Certifying the spin gap of the 2-vinylallyl cation in the extended Hubbard model

The neutral parent is C₅H₇, with the SMILES [CH2]C(=C)C=C. Its five carbons, numbered in that order, have one π orbital each, and the four bonds are 1–2–3, 4–5 and 2–4. The Hamiltonian is H = −t Σ hᵢⱼ + U Σ nᵢ↑nᵢ↓ + V Σ (nᵢ − 1)(nⱼ − 1), where hᵢⱼ = Σσ (c†ᵢσ cⱼσ + h.c.) hops along a bond. Here t = 1, U = 3 and V = 0.5 on the bonds, so energies are in units of t.

For four π electrons in this finite lattice model, E(S) is the lowest energy with total spin S. Which spin lies lowest, and by how much?

Bounds are rounded outwards (lower ones down, upper ones up). Gaps and percentages come from the rounded numbers.

The Hückel levels are ±1.848, ±0.765 and 0, so four free electrons close a shell below a gap of 0.765. Atom by atom, the frontier orbitals are (0.35, 0.27, 0.35, −0.50, −0.65) at −0.765 and (0.71, 0, −0.71, 0, 0) at 0.

S | multiplets | free electrons | E(S) ≤ (numerical eigenvector)
0 | 50 | −5.23 | −3.716
1 | 45 | −4.46 | −3.421
2 | 5 | −1.85 | −1.847

The trial states suggest Δ = E(1) − E(0) ≈ 0.295, but a positive lower bound on Δ needs a lower bound on E(1) above −3.716. We minimize ⟨H⟩ over moments for which ⟨A†B⟩ is a positive semidefinite matrix, and verify the dual solution in interval arithmetic. The sector enters as ⟨A†Z⟩ = 0 for Z = Σnᵢ − 4 and the total Sᶻ − S and S⁺, which annihilate a multiplet's top state. Operators that lead to an impossible sector are set to annihilate the state. Moments are averaged over the symmetry (1↔3). Rung 0 draws A and B from 1, cᵢσ, nᵢ, nᵢ↑nᵢ↓, cᵢ↑cᵢ↓ and the spins Sᵢ, and each later rung adds a family, all together with adjoints, spin-rotated images and i ↔ j.

rung | added | moments | seconds | E(0) ≥ | E(1) ≥ | Δ ≥ | Δ ≤
0 | – | 56 and 100 | 0.2 | −5.244 | −4.635 | −0.919 | 1.823
1 | nᵢ↓cᵢ↑ on the 5 atoms | 76 and 140 | 0.2 | −4.225 | −3.848 | −0.132 | 0.804
2 | c†c and cc on all 10 pairs (the D, Q and G conditions) | 163 and 356 | 0.9 | −3.747 | −3.422 | 0.294 | 0.326
3 | Sᶻᵢcⱼ↑ + S⁻ᵢcⱼ↓ on the 4 bonds | 189 and 408 | 1.1 | −3.744 | −3.422 | 0.294 | 0.323
4 | nᵢcⱼ↑ on the 4 bonds | 228 and 491 | 1.5 | −3.733 | −3.422 | 0.294 | 0.312
5 | c†ⱼ↓cᵢ↑cᵢ↓ on the 4 bonds | 275 and 585 | 1.8 | −3.722 | −3.422 | 0.294 | 0.301
6 | Sᶻᵢcₖ↑ + S⁻ᵢcₖ↓ on the 4 pairs i, k two bonds apart | 324 and 708 | 2.5 | −3.720 | −3.422 | 0.294 | 0.299

Rung 2 is the first to prove Δ > 0, and the last bracket is 1.7% as wide as the expected gap. For the other spins, a certified diagonalization gives E(2) ≥ −1.848. So the ground state is a singlet, and these bounds put every other spin at least 0.294 higher. Here the sectors are small enough for verified Cholesky factorizations of H − E. With the numerical eigenvectors they give −3.7166 ≤ E(0) ≤ −3.7165 and −3.4214 ≤ E(1) ≤ −3.4213, so 0.2951 ≤ Δ ≤ 0.2953. The differences of each rung's two lower bounds, 0.377, 0.325, 0.322, 0.311, 0.300 and 0.298 from rung 1 on, are only estimates. At rung 6, a rotation-invariant mixture with only ⟨S²⟩ ≥ 2 has 324 moments and gives E(1) ≥ −3.452, a loss of 0.030. Keeping Sᶻ = 1 but dropping the condition on S⁺ gives −3.422, with no loss at these digits.

Some uncertified moments at rung 6, beside the symmetry-averaged trial states', are:

moment | S = 0, optimum | S = 0, trial | S = 1, optimum | S = 1, trial
⟨Sᶻ₁⟩ | 0.000 | 0.000 | 0.358 | 0.358
⟨Sᶻ₂⟩ | 0.000 | 0.000 | −0.002 | −0.002
⟨Sᶻ₄⟩ | 0.000 | 0.000 | 0.036 | 0.036
⟨Sᶻ₅⟩ | 0.000 | 0.000 | 0.250 | 0.250
⟨h₁₂⟩ | 1.177 | 1.179 | 0.933 | 0.933
⟨h₂₄⟩ | 0.748 | 0.743 | 1.083 | 1.083
⟨h₄₅⟩ | 1.586 | 1.590 | 1.197 | 1.198
electrons per orbital at −1.848 | 1.898 | 1.898 | 1.896 | 1.896
electrons per orbital at −0.765 | 1.774 | 1.778 | 0.999 | 0.999
electrons per orbital at 0.000 | 0.155 | 0.151 | 1.000 | 1.000
electrons per orbital at 0.765 | 0.133 | 0.133 | 0.067 | 0.067

For other values of V the first rungs give these lower bounds on Δ.

V | E(0) ≤ | E(1) ≤ | difference | rung 1 | rung 2 | rung 3 | rung 4 | rung 5 | rung 6
0 | −3.498 | −3.257 | 0.241 | 0.003 | 0.240 | 0.240 | 0.240 | 0.240 | 0.240
0.375 | −3.656 | −3.376 | 0.280 | −0.097 | 0.279 | 0.279 | 0.279 | 0.279 | 0.279
0.75 | −3.851 | −3.519 | 0.332 | −0.202 | 0.330 | 0.330 | 0.330 | 0.330 | 0.331
1.5 | −4.421 | −3.900 | 0.521 | −0.420 | 0.516 | 0.516 | 0.516 | 0.518 | 0.519
3 | −7.525 | −5.218 | 2.307 | 0.333 | 2.289 | 2.289 | 2.289 | 2.297 | 2.301